Quantum bond vibrations in a C₃₀H₁₈ skeleton with seven six-membered rings

In a Su–Schrieffer–Heeger model without Coulomb terms, 30 π electrons in all, each of spin ½, move on 30 carbon atoms, bonded along 1–2–3–4–5–6–7–8–9–10–11–12–13–14–1, 4–13, 5–10, 6–22–21–20–19–7, 8–18–17–16–15–9, 19–26–27–28–29–30–25–26, 20–23–24–25. The one-electron matrix h has −t on each of the 36 bonds, and each t is the coordinate of its own untruncated oscillator, with the potential (t − 1)²/κ and the quantum ω. In units of an unstrained bond's hopping, κ = 0.8 and ω = 0.2. Enclose the ground energy E, counted from the free oscillators' zero-point energy.

Bounds are rounded outwards (lower ones down, upper ones up), and both terms of a bond's energy are rounded so as to lower it. The tables' gaps come from the printed numbers.

At t = 1, det(x + h) = (x − 1)(x + 1)(x² − 2)(x²⁶ − 33x²⁴ + 475x²² − 3935x²⁰ + 20854x¹⁸ − 74357x¹⁶ + 182696x¹⁴ − 311633x¹² + 366999x¹⁰ − 292957x⁸ + 153163x⁶ − 49421x⁴ + 8788x² − 648). The occupied Hückel levels are −2.620, −2.378, −2.165, −1.953, −1.714, −1.600, −1.414, −1.317, −1.232, −1.171, −1.000, −0.838, −0.720, −0.628, −0.489, which before rounding give −42.481. A Lewis structure that doubles 1–14, 2–3, 4–13, 5–10, 6–22, 7–19, 8–18, 9–15, 11–12, 16–17, 20–21, 23–24, 25–30, 26–27, 28–29, at t = 1.8, gives E ≤ −15·2.8 = −42.

At any geometry the electrons' energy is at least −tr|X|, with X = h − μ, and tr|X| ≤ tr(A + XA⁻¹X)/2 for every matrix A > 0. That is quadratic in the t's, so H lies above a set of softened harmonic oscillators. For μ = 0 and a diagonal A, each atom adds −A/2. A bond gains −ct², with c the mean of 1/A on its two atoms, and its ground energy is −c/(1 − κc) + (ω/2)(√(1 − κc) − 1).
A = 2.4, as in McClelland's bound, gives E ≥ −30·1.2 − 36(0.625 + 0.0184) = −59.1624. Better, take A = 2.2 on the 18 atoms with two bonds and 2.6 on the twelve atoms with three bonds:
twelve bonds of type 2–2: c = 5/11, 1 − κc = 7/11, energy −0.7143 − 0.0203
twelve bonds of type 2–3: c = 60/143, 1 − κc = 95/143, energy −0.6316 − 0.0185
twelve bonds of type 3–3: c = 5/13, 1 − κc = 9/13, energy −0.5556 − 0.0168
So E ≥ −(18·2.2 + 12·2.6)/2 − 12·0.7346 − 12·0.6501 − 12·0.5724 = −58.8852.

From above, relaxing the bonds to t = 1 + κp, with p the bond order, moves the levels to −3.76, −3.46, −3.19, −2.91, −2.57, −2.37, −2.07, −1.97, −1.80, −1.73, −1.48, −1.28, −1.16, −0.98, −0.81, at an elastic cost of 10.324. From the unrounded levels, that determinant gives E ≤ −52.763, and mixing in states with one phonon and one electron–hole pair gives E ≤ −52.992 (90 ms). The unrounded levels' HOMO–LUMO gap goes from 0.978 to 1.615. The tables give upper minus lower bound relative to the upper bound's gain over Hückel, here 10.511. The choice A = |X|, with μ at the Fermi level, makes the inequality exact at one geometry. At the relaxed one its diagonal is 2.03, 2.03, 1.98, 2.28, 2.21, 2.26, 2.22, 2.28, 2.27, 2.25, 1.99, 1.96, 2.31, 1.97, 1.99, 2.03, 2.03, 1.98, 2.23, 2.29, 1.97, 1.99, 1.98, 1.97, 2.30, 2.28, 1.98, 2.03, 2.03, 1.98. The first two rows are worked above, and each later bound is a separate certificate with a full matrix A.
A | E ≥ | gap
a number | −59.1624 | 59%
by number of bonds | −58.8852 | 56%
|X| with every t ≈ 1.47 | −53.950 | 9.1%
|X| at the relaxed geometry | −53.732 | 7.0%
optimized (40 ms) | −53.714 | 6.9%

At the relaxed geometry the comparison potential touches the true one and is convex, so for classical nuclei that geometry is the global minimum (to 10⁻⁶ in energy). The optimized A leaves frequencies of 0.65 to 0.83 times ω. Against the determinant it loses 0.951, 1.8% of that in the potential's minimum and 98.2% in zero-point energy, while the phonon admixture gains 0.229. Uncertified:
bonds | Hückel p | relaxed t | mean t in the lower bound
1–2 | 0.61 | 1.47 | 1.47
1–14 | 0.71 | 1.59 | 1.58
2–3 | 0.71 | 1.59 | 1.57
3–4 | 0.58 | 1.45 | 1.44
4–5 | 0.50 | 1.38 | 1.38
4–13 | 0.53 | 1.45 | 1.43
5–6 | 0.46 | 1.35 | 1.35
5–10 | 0.59 | 1.51 | 1.49
6–7 | 0.57 | 1.49 | 1.47
6–22 | 0.55 | 1.43 | 1.42
7–8 | 0.45 | 1.34 | 1.34
7–19 | 0.53 | 1.42 | 1.41
8–9 | 0.55 | 1.46 | 1.45
8–18 | 0.59 | 1.47 | 1.46
9–10 | 0.45 | 1.33 | 1.33
9–15 | 0.60 | 1.47 | 1.47
10–11 | 0.55 | 1.41 | 1.41
11–12 | 0.75 | 1.62 | 1.61
12–13 | 0.53 | 1.40 | 1.40
13–14 | 0.57 | 1.44 | 1.44
15–16, 17–18 | 0.70 | 1.57 | 1.56
16–17 | 0.63 | 1.49 | 1.48
19–20 | 0.56 | 1.48 | 1.46
19–26 | 0.48 | 1.36 | 1.36
20–21 | 0.54 | 1.42 | 1.42
20–23 | 0.52 | 1.38 | 1.38
21–22 | 0.74 | 1.61 | 1.59
23–24 | 0.77 | 1.64 | 1.62
24–25 | 0.51 | 1.38 | 1.38
25–26 | 0.54 | 1.46 | 1.44
25–30 | 0.57 | 1.45 | 1.45
26–27 | 0.58 | 1.46 | 1.45
27–28, 29–30 | 0.71 | 1.58 | 1.57
28–29 | 0.62 | 1.48 | 1.47

one change | range of relaxed t | E ≥, relaxed A | E ≥, optimized A | E ≤ | gap
ω = 0.03 | as above | −52.909 | −52.909 | −52.801 | 1.0%
ω = 0.3 | as above | −54.215 | −54.176 | −53.089 | 10%
ω = 0.5 | as above | −55.183 | −55.078 | −53.260 | 17%
ω = 1 | as above | −57.601 | −57.227 | −53.599 | 33%
κ = 0.1 | 1.04 to 1.08 | −43.914 | −43.913 | −43.802 | 8.4%
κ = 0.2 | 1.09 to 1.16 | −45.336 | −45.334 | −45.121 | 8.1%
κ = 0.3 | 1.13 to 1.23 | −46.750 | −46.746 | −46.436 | 7.8%
κ = 1.2 | 1.48 to 1.99 | −59.250 | −59.220 | −58.230 | 6.3%
κ = 1.5 | 1.58 to 2.25 | −63.368 | −63.329 | −62.163 | 5.9%